Sums of squares for the gap of a 5-state chain with a matrix-product ground state

On an infinite chain with the states |0⟩, |1⟩, |2⟩, |3⟩, |4⟩, Ω has amplitudes ⋯A(s₁)A(s₂)⋯, where
A(0) = [[0,0,0], [0,0,0], [3,0,0]]
A(1) = [[0,0,0], [2,0,0], [0,0,−2]]
A(2) = [[1,−1,0], [−1,1,0], [0,0,0]]
A(3) = [[0,0,1], [0,0,0], [−2,1,0]]
A(4) = [[2,0,0], [2,1,0], [0,0,1]]
In H = Σhᵢ, each h projects 2 adjacent sites on the kernel of their density matrix in Ω. Bound the bulk gap Δ.

All bounds are rounded outwards (lower ones down, upper ones up). The percentage width comes from the printed bounds, as does the percentage after “at least”, which is rounded down.

The entries of A(s₁)A(s₂) give the 2-site states that occur in Ω:
(1,1): −2|21⟩ + 2|22⟩ + 3|30⟩ − 2|33⟩ + 2|42⟩ + 4|44⟩
(1,2): −2|22⟩ − |24⟩ + |33⟩ − 2|42⟩
(1,3): |23⟩ − 2|31⟩ + |34⟩ + 2|43⟩
(2,1): 2|12⟩ + 4|14⟩ + 2|21⟩ − 2|22⟩ + 2|41⟩ + |42⟩ + 6|44⟩
(2,2): −2|12⟩ + 2|22⟩ + |24⟩ − |42⟩ + |44⟩
(2,3): 2|13⟩ − |23⟩ + 2|43⟩
(3,1): 3|02⟩ + 6|04⟩ − 6|10⟩ + 4|13⟩ + 2|31⟩ − 3|32⟩ − 2|34⟩ + 3|40⟩ − 2|43⟩
(3,2): −3|02⟩ − 2|13⟩ + 3|32⟩ + |34⟩ + |43⟩
(3,3): 3|03⟩ + 4|11⟩ − 2|14⟩ − 2|33⟩ − 2|41⟩ + |44⟩
They span 9 of 25 dimensions. Products of length 2 span all 3×3 matrices and 3 sites have exactly 9 zero-energy states. So on any longer stretch those differ only by their end indices, and Ω is the infinite chain's only one. The range of h, split into the parts P that it does not mix, is the orthogonal complement, spanned by these vectors:
P₁: |00⟩
P₂: |01⟩
P₃: |20⟩
P₄: |02⟩ + |32⟩; |04⟩ + |10⟩; |10⟩ + 2|40⟩; |02⟩ + 2|23⟩ + 3|31⟩ + 2|34⟩ − |40⟩ + |43⟩; 2|23⟩ + |32⟩ − 4|34⟩ − |40⟩ + |43⟩; |02⟩ + |04⟩ − 3|13⟩ − 2|23⟩ − |32⟩ − 2|34⟩ + 2|43⟩
P₅: |21⟩ + |22⟩ − 2|24⟩; 2|03⟩ − |11⟩ − |14⟩ + 2|41⟩; |11⟩ + |12⟩ + |14⟩ − |21⟩ + |22⟩ + 2|33⟩ − |41⟩; |03⟩ + |11⟩ + |14⟩ + |24⟩ + 2|30⟩ + |33⟩ + |41⟩ − |44⟩; 2|03⟩ − 2|11⟩ + |14⟩ − 2|41⟩; |11⟩ + |14⟩ − 2|21⟩ + |22⟩ − 2|24⟩ − 2|30⟩ + |41⟩; |11⟩ − 2|12⟩ + |14⟩ − |21⟩ − |22⟩ + 2|33⟩ − |41⟩ + 2|42⟩

The transfer map E(X) = ΣA(s)XA(s)ᵀ is [[5,−1,−1,1,1], [3,3,1,−1,0], [3,1,3,−1,0], [9,1,1,2,0], [13,−2,−2,1,5]] on X₁₁,X₁₂,X₂₁,X₂₂,X₃₃ and [[2,0,−2,1], [−2,1,0,0], [−2,1,2,0], [0,0,−2,1]] on X₁₃,X₂₃,X₃₁,X₃₂. From (x − 1)(x − 2)(x − 9)(x² − x + 2)(x² − 5x + 2)(x² − 6x + 10) = 0 its top eigenvalue is λ = 9, with left eigenvector L = [[4,−1,0], [−1,1,0], [0,0,1]] and right R = [[37,12,0], [12,51,0], [0,0,121]]. The next in modulus is 4.56, so the correlation length is 1.47.

One site has density matrix [[333,0,0,−186,0], [0,632,−100,0,−218], [0,−100,448,0,228], [−186,0,0,635,0], [0,−218,228,0,616]]/2664. A single mode Σₓe^(ikx)(Oₓ − ⟨O⟩)Ω is orthogonal to Ω, so Δ is at most its energy f/S, where f and S are the Fourier sums over all x of ⟨O₀†HOₓ⟩ and of the connected Cₓ = ⟨O₀†Oₓ⟩. Cₓ and S come from unrounded values. The 9 best distinct bounds from the |s⟩⟨t|, with k the best multiple of π/2 or π/3 for each O:
O | ⟨O⟩ | C₀, C₁, C₂ | f | k | S | Δ ≤
|1⟩⟨0| | 0 | 1/8, 0, 0 | 0.1267 − 0.02809 cos k | 0 | 739/5624 | 0.751
|1⟩⟨3| | 0 | 635/2664, 61/1998, 0.0158 | 0.278 − 0.0245 cos k | 0 | 0.368 | 0.689
|2⟩⟨2| | 56/333 | 0.140, 0.0465, 0.0153 | 0.1016 + 0.008224 cos k | 0 | 0.2759 | 0.399
|2⟩⟨3| | 0 | 635/2664, 0, 0.00619 | 0.2524 − 0.03599 cos k | 0 | 0.2681 | 0.808
|3⟩⟨1| | 0 | 79/333, 61/1998, 0.0158 | 0.2964 − 0.01959 cos k | 0 | 0.3667 | 0.755
|3⟩⟨2| | 0 | 56/333, 0, 0.00619 | 0.20424 − 0.043736 cos k | 0 | 0.19787 | 0.812
|3⟩⟨4| | 0 | 77/333, 0.0366, 0.0173 | 0.2815 + 0.01438 cos k | 0 | 0.3761 | 0.787
|4⟩⟨3| | 0 | 635/2664, 0.0366, 0.0173 | 0.3026 + 0.01342 cos k | 0 | 0.3832 | 0.825
|4⟩⟨4| | 77/333 | 0.178, 0.0360, 0.00875 | 0.194 − 0.00875 cos k | 0 | 0.271 | 0.684
Optimizing a plane wave of one tensor B that replaces the A's on 1, 2, 3 sites (36, 180, 900 parameters, 7 s) gives Δ ≤ 0.170, 0.161, 0.158 at k = 0, π/8, π/8.

Lower bounds. Let εₘ be the least nonzero level of m consecutive terms with open ends. Terms more than 1 apart commute, so their products are ≥ 0, and ‖h‖ ≤ 1. Squaring the block and adding its translates, as Knabe did, then gives Δ ≥ (mεₘ − 1)/(m − 1), which no length below makes positive. More flexibly, a semidefinite program makes Σᵢⱼhᵢhⱼ/(m − |i − j|) − γΣhᵢ/m + Y⊗1 − 1⊗Y ≥ 0 on the block, where Y acts on the excited states of m − 1 terms, within each class of strings that they connect. Over all translates Y cancels and only distant products are missing, so H² ≥ γH and Δ ≥ γ.
m | largest matrix | εₘ ≥ | unknowns in Y | γ | seconds
2 | 61 | 0.0902 | 52 | fails (≈ −0.22) | 0.09
3 | 311 | 0.0799 | 3196 | 0.0959 | 13

What mattered at m = 3. Each version of that inequality is limited by a worst block state (uncertified), whose products at distance 0, 1, … add up to about the best γ, in units of its energy. With Y = 0 it has 34, 51, 15% of its energy on successive terms, whereas Y forces equal shares.
version | % of its energy in the leading parts of h | products by distance | γ
Y = 0 | P₅: 86, P₄: 13, the rest: 1 | 1.000, −1.390, 0.031 | none
no products beyond distance 1 | P₅: 62, P₄: 29, P₂: 6, P₃: 2, the rest: 1 | 1.000, −1.035 | none
full | P₅: 64, P₄: 30, P₂: 5, P₃: 1, the rest: <1 | 1.0000, −0.9580, 0.0539 | 0.0959
The best trial state puts <1, 9, <1, 39, 52% of its energy in P₁, P₂, P₃, P₄, P₅.

So 0.0959 ≤ Δ ≤ 0.158, a width of 39% of the upper bound. The level ε₃ ≤ 0.0800, with 33, 51, 16% of its energy on successive terms, lies at least 16% below Δ: the ends put it inside the bulk gap. A ring of 6 sites has gap 0.155 (uncertified).